Lattice gas on the star lattice, with V₁, V₂, V₃, W₁ and W₂

The infinite star lattice has sites (0,−5), (−5,0), (5,0), (3,1), (1,3), (0,5), repeated with periods (4,4) and (−4,8), with metric R² = x² + xy + y². Each site has an occupation n = 0 or 1, and H = Σ V nᵢnⱼ + Σ W nᵢnⱼnₖ, counting each pair once, with couplings labelled by symmetry class. W₁ acts on every image of the equilateral triangle (4,−1), (5,0), (3,1) (1/3 per site). W₂ acts on every image of the triangle (5,0), (3,1), (1,3) (2 per site).

class | R² | example | pairs per site
1 | 3 | (5,0) to (3,1) | 1
2 | 4 | (3,1) to (1,3) | 1/2
3 | 13 | (5,0) to (1,3) | 2

Bound the least energy per site E₀ at each density θ from 0 to 1, for (V₁, V₂, V₃, W₁, W₂) = (5, 3, 1, −1, −1), (20, 6, 2, −2, −1), (12, 3, 3, 5, −1), (5, −3, 1, 1, 2) and (4, 3, 1, 1, 1).

With spatial averages θ = ⟨n⟩, P = ⟨nᵢnⱼ⟩ and T = ⟨nᵢnⱼnₖ⟩, the energy per site is E = V₁P₁ + (1/2)V₂P₂ + 2V₃P₃ + (1/3)W₁T₁ + 2W₂T₂. An inequality that holds in every state of a small cluster can be averaged over all the cluster's symmetry images. That makes it a linear constraint on these moments in any configuration, periodic or not. Below, a, b, c, … are the values on a cluster's sites, in order, and brackets give the classes of their pairs. Coexisting domains of two structures attain the chord between their points (θ, E). Kanamori's method proves a chord to be E₀ by writing E minus the chord as a sum of nonnegative terms.

For (5, 3, 1, −1, −1), E = 5P₁ + (3/2)P₂ + 2P₃ − (1/3)T₁ − 2T₂. A search of periodic cells suggests these structures, with moments (θ, P₁, P₂, P₃, T₁, T₂):
I: the empty lattice; (0, 0, 0, 0, 0, 0); E = 0
II: particles only at (−1,−3), (4,−3), (7,0), (−4,3), (1,3), (1,8), with periods (8,8), (−8,16) (24-site cell); (1/4, 0, 0, 0, 0, 0); E = 0
III: particles only where x ≡ 3 mod 4 (6-site cell); (1/3, 0, 0, 1/6, 0, 0); E = 1/3
IV: particles only at (3,−4), (−3,−1), (4,−1), (7,0), (1,3), (−3,4), (7,5), (0,7), with periods (12,0), (0,12) (18-site cell); (4/9, 1/9, 0, 2/9, 0, 0); E = 1
V: vacancies only where x + y ≡ 0 mod 2 (6-site cell); (2/3, 1/3, 2/3, 1/3, 0, 1/3); E = 8/3
VI: the full lattice; (1, 1, 1, 1, 1, 1); E = 37/6

On the equilateral triangle a (4,−1), b (5,0), c (3,1) [all pairs in class 1; abc in T₁], ⟨ab(1−c) + ac(1−b) + bc(1−a)⟩ = 3P₁ − 3T₁, so L₁ = P₁ − T₁ ≥ 0.
On the triangle a (5,0), b (3,1), c (1,3) [ab in class 1; abc in T₂], L₂ = ⟨ab(1−c)⟩ = P₁ − T₂ ≥ 0.
Chord I–II is exact, as E = (1/3)L₁ + 2L₂ + (8/3)P₁ + (3/2)P₂ + 2P₃ ≥ 0.
On a (4,−1), b (5,0), c (3,1), d (1,3) [ab, ac, bc in class 1; cd in 2; ad, bd in 3; abc in T₁; acd, bcd in T₂], L₃ = ⟨abd(1−c) + (1−a)(1−b)(1−c)(1−d)⟩ = 1 − 4θ + 3P₁ + P₂ + 2P₃ − T₁ − 2T₂ ≥ 0.
Chord II–III is exact, as E − (4θ − 1) = L₃ + 2P₁ + (1/2)P₂ + (2/3)T₁ ≥ 0.
On (4,−1), (5,0), (3,1) [all pairs in class 1], the integer N = a+b+c has ⟨N⟩ = 3θ and ⟨N²⟩ = 3θ + 6P₁, so (N−1)(N−2) ≥ 0 gives L₄ = 1 − 3θ + 3P₁ ≥ 0.
Chord III–IV is exact, as E − (6θ − 5/3) = L₃ + (2/3)L₄ + (1/2)P₂ + (2/3)T₁ ≥ 0.
On (5,0), (3,1), (1,3) [ab in 1; bc in 2; ac in 3; abc in T₂], L₅ = ⟨(1−a)(1−b)(1−c)⟩ = 1 − 3θ + P₁ + P₂ + P₃ − T₂ ≥ 0.
Chord IV–V is exact, as E − ((15/2)θ − 7/3) = (1/2)L₃ + (5/6)L₄ + L₅ + (1/6)T₁ ≥ 0.
On (3,1), (1,3) [in class 2], L₆ = ⟨b(1−a)⟩ = θ − P₂ ≥ 0.
On (5,0), (3,1) [in class 1], L₇ = ⟨(1−a)(1−b)⟩ = 1 − 2θ + P₁ ≥ 0.
Chord V–VI is exact, as E − ((21/2)θ − 13/3) = (1/3)L₃ + (4/3)L₅ + (1/6)L₆ + (8/3)L₇ ≥ 0.

So at chemical potential μ the ground state has θ = 1/4 for 0 < μ < 4, θ = 1/3 for 4 < μ < 6, θ = 4/9 for 6 < μ < 15/2 and θ = 2/3 for 15/2 < μ < 21/2. A linear program at fixed θ also bounds E₀, starting from the range that the one-site moment leaves each term alone (Fréchet's inequalities). The table gives its bound at the θ of II, III, IV and V as larger clusters are admitted, and the worst gap there, relative to the 85/162 by which III beats a random arrangement with the same θ, which has E = 139/162.

θ | 1/4 | 1/3 | 4/9 | 2/3 | gap
each term alone (Fréchet) | −7/12 | −7/9 | −28/27 | 23/18 | 388%
plus L on ≤ 3 sites | 0 | 0 | 43/54 | 23/9 | 64%
plus L on ≤ 4 sites | 0 | 1/3 | 1 | 8/3 | 0

For (20, 6, 2, −2, −1), E = 20P₁ + 3P₂ + 4P₃ − (2/3)T₁ − 2T₂. The candidates are:
I: θ = 0, E = 0
II: θ = 1/4, E = 0
III: θ = 1/3, E = 2/3
IV: θ = 4/9, E = 28/9
VII: particles only where x + y ≡ 0, 3, 5 mod 8 (12-site cell); (1/2, 1/6, 1/6, 1/6, 0, 0); E = 9/2
VIII: vacancies only where y ≡ 1 mod 4 (6-site cell); (2/3, 1/3, 1/3, 1/2, 0, 1/6); E = 28/3
IX: vacancies only at (−1,−3), (4,−3), (7,0), (−4,3), (1,3), (1,8), with periods (8,8), (−8,16) (24-site cell); (3/4, 1/2, 1/2, 1/2, 1/4, 1/4); E = 77/6
VI: θ = 1, E = 73/3

Chord I–II is exact, as E = (2/3)L₁ + 2L₂ + (52/3)P₁ + 3P₂ + 4P₃ ≥ 0.
Chord II–III is exact, as E − (8θ − 2) = 2L₃ + 14P₁ + P₂ + (4/3)T₁ + 2T₂ ≥ 0.
Chord III–IV is exact, as E − (22θ − 20/3) = 2L₃ + (14/3)L₄ + P₂ + (4/3)T₁ + 2T₂ ≥ 0.
Chord IV–VII is exact, as E − (25θ − 8) = L₃ + 5L₄ + 2L₅ + (1/3)T₁ + 2T₂ ≥ 0.
On the sites of L₁, L₈ = ⟨(1−a)(1−b)(1−c)⟩ = 1 − 3θ + 3P₁ − T₁ ≥ 0.
On a (4,−1), b (5,0), c (3,1), d (1,3) [ab, ac, bc in 1; cd in 2; ad, bd in 3], N = a+b+c+d has ⟨N⟩ = 4θ and ⟨N²⟩ = 4θ + 6P₁ + 2P₂ + 4P₃, so (N−2)(N−3) ≥ 0 gives L₉ = 3 − 8θ + 3P₁ + P₂ + 2P₃ ≥ 0.
Chord VII–VIII is exact, as E − (29θ − 10) = (13/3)L₄ + 2L₅ + (2/3)L₈ + L₉ ≥ 0.
Chord VIII–IX is exact, as E − (42θ − 56/3) = 2L₅ + 13L₇ + (2/3)L₈ + L₉ ≥ 0.
On (5,0), (1,3) [in class 3], L₁₀ = ⟨(1−a)(1−b)⟩ = 1 − 2θ + P₃ ≥ 0.
On the sites of L₆, L₁₁ = ⟨(1−a)(1−b)⟩ = 1 − 2θ + P₂ ≥ 0.
Chord IX–VI is exact, as E − (46θ − 65/3) = 2L₅ + 16L₇ + (2/3)L₈ + 2L₁₀ + L₁₁ ≥ 0.
So θ = 1/4 for 0 < μ < 8, θ = 1/3 for 8 < μ < 22, θ = 4/9 for 22 < μ < 25, θ = 1/2 for 25 < μ < 29, θ = 2/3 for 29 < μ < 42 and θ = 3/4 for 42 < μ < 46. At θ = 1/3 the linear program's bound, with Fréchet's inequalities always kept, drops from 2/3 to 0 without L₃. No other single L matters there.

For (12, 3, 3, 5, −1), E = 12P₁ + (3/2)P₂ + 6P₃ + (5/3)T₁ − 2T₂. The candidates are:
I: θ = 0, E = 0
II: θ = 1/4, E = 0
X: particles only where x ≡ 0 mod 2 (6-site cell); (1/3, 0, 1/3, 0, 0, 0); E = 1/2
VII: θ = 1/2, E = 13/4
V: θ = 2/3, E = 19/3
VI: θ = 1, E = 115/6

Chord I–II is exact, as E = 2L₂ + 10P₁ + (3/2)P₂ + 6P₃ + (5/3)T₁ ≥ 0.
Chord II–X is exact, as E − (6θ − 3/2) = (3/2)L₃ + (15/2)P₁ + 3P₃ + (19/6)T₁ + T₂ ≥ 0.
On (4,−1), (5,0), (1,3) [ab in 1; ac, bc in 3], (a+b+c−1)(a+b+c−2) ≥ 0 gives L₁₂ = 1 − 3θ + P₁ + 2P₃ ≥ 0.
Chord X–VII is exact, as E − ((33/2)θ − 5) = (3/2)L₃ + 2L₄ + (3/2)L₁₂ + (19/6)T₁ + T₂ ≥ 0.
Chord VII–V is exact, as E − ((37/2)θ − 6) = L₃ + 2L₄ + (1/2)L₉ + (3/2)L₁₂ + (8/3)T₁ ≥ 0.
On the sites of L₁, ⟨a(1−b)(1−c) + b(1−a)(1−c) + c(1−a)(1−b)⟩ = 3θ − 6P₁ + 3T₁, so L₁₃ = θ − 2P₁ + T₁ ≥ 0.
Chord V–VI is exact, as E − ((77/2)θ − 58/3) = (1/2)L₂ + (3/2)L₅ + (40/3)L₇ + (9/2)L₁₀ + (5/3)L₁₃ ≥ 0.
So θ = 1/4 for 0 < μ < 6, θ = 1/3 for 6 < μ < 33/2, θ = 1/2 for 33/2 < μ < 37/2 and θ = 2/3 for 37/2 < μ < 77/2.

For (5, −3, 1, 1, 2), E = 5P₁ − (3/2)P₂ + 2P₃ + (1/3)T₁ + 4T₂. The candidates are:
I: θ = 0, E = 0
X: θ = 1/3, E = −1/2
VII: θ = 1/2, E = 11/12
V: θ = 2/3, E = 8/3
IX: θ = 3/4, E = 23/6
VI: θ = 1, E = 59/6

Chord I–X is exact, as E + (3/2)θ = (3/2)L₆ + 5P₁ + 2P₃ + (1/3)T₁ + 4T₂ ≥ 0.
On a (4,−1), b (5,0), c (3,1), d (1,3) [ac, bc in 1; cd in 2; abc in T₁; acd, bcd in T₂], L₁₄ = ⟨abcd + c(1−a)(1−b)(1−d)⟩ = θ − 2P₁ − P₂ + T₁ + 2T₂ ≥ 0.
Chord X–VII is exact, as E − ((17/2)θ − 10/3) = (7/6)L₄ + (7/6)L₈ + L₁₂ + (3/2)L₁₄ + T₂ ≥ 0.
Chord VII–V is exact, as E − ((21/2)θ − 13/3) = (2/3)L₄ + L₅ + (13/6)L₈ + (1/2)L₁₂ + (5/2)L₁₄ ≥ 0.
Chord V–IX is exact, as E − (14θ − 20/3) = L₅ + (5/2)L₇ + (13/6)L₈ + L₁₀ + (5/2)L₁₄ ≥ 0.
On (5,0), (3,1), (1,3) [bc in 2; ac in 3; abc in T₂], L₁₅ = ⟨c(1−a)(1−b)⟩ = θ − P₂ − P₃ + T₂ ≥ 0.
Chord IX–VI is exact, as E − (24θ − 85/6) = (17/3)L₇ + 6L₁₀ + (5/2)L₁₁ + (1/3)L₁₃ + 4L₁₅ ≥ 0.
So θ = 1/3 for −3/2 < μ < 17/2, θ = 1/2 for 17/2 < μ < 21/2, θ = 2/3 for 21/2 < μ < 14 and θ = 3/4 for 14 < μ < 24.

For (4, 3, 1, 1, 1), E = 4P₁ + (3/2)P₂ + 2P₃ + (1/3)T₁ + 2T₂. The candidates are:
I: θ = 0, E = 0
II: θ = 1/4, E = 0
III: θ = 1/3, E = 1/3
IV: θ = 4/9, E = 8/9
VII: θ = 1/2, E = 5/4
XI: vacancies only at (3,−4), (−1,−3), (4,−1), (7,0), (−4,3), (1,3), (0,5), (7,5), with periods (12,0), (0,12) (18-site cell); (5/9, 2/9, 1/9, 1/3, 0, 0); E = 31/18
VIII: θ = 2/3, E = 19/6
IX: θ = 3/4, E = 13/3
VI: θ = 1, E = 59/6

Chord I–II is exact, as E = 4P₁ + (3/2)P₂ + 2P₃ + (1/3)T₁ + 2T₂ ≥ 0.
Chord II–III is exact, as E − (4θ − 1) = L₃ + P₁ + (1/2)P₂ + (4/3)T₁ + 4T₂ ≥ 0.
Chord III–IV is exact, as E − (5θ − 4/3) = L₃ + (1/3)L₄ + (1/2)P₂ + (4/3)T₁ + 4T₂ ≥ 0.
Chord IV–VII is exact, as E − ((13/2)θ − 2) = (1/2)L₃ + (1/2)L₄ + L₅ + (5/6)T₁ + 4T₂ ≥ 0.
Chord VII–XI is exact, as E − ((17/2)θ − 3) = (1/2)L₄ + L₅ + (1/2)L₉ + (1/3)T₁ + 3T₂ ≥ 0.
Chord XI–VIII is exact, as E − (13θ − 11/2) = (1/3)L₄ + (2/3)L₈ + L₉ + (3/2)L₁₁ + L₁₄ ≥ 0.
Chord VIII–IX is exact, as E − (14θ − 37/6) = (1/6)L₈ + (3/2)L₉ + (3/2)L₁₁ + (1/2)L₁₄ + L₁₅ ≥ 0.
Chord IX–VI is exact, as E − (22θ − 73/6) = (14/3)L₇ + 4L₁₀ + (7/2)L₁₁ + (1/3)L₁₃ + 2L₁₅ ≥ 0.
So θ = 1/4 for 0 < μ < 4, θ = 1/3 for 4 < μ < 5, θ = 4/9 for 5 < μ < 13/2, θ = 1/2 for 13/2 < μ < 17/2, θ = 5/9 for 17/2 < μ < 13, θ = 2/3 for 13 < μ < 14 and θ = 3/4 for 14 < μ < 22.

The searches whose results were kept took 0.6 s.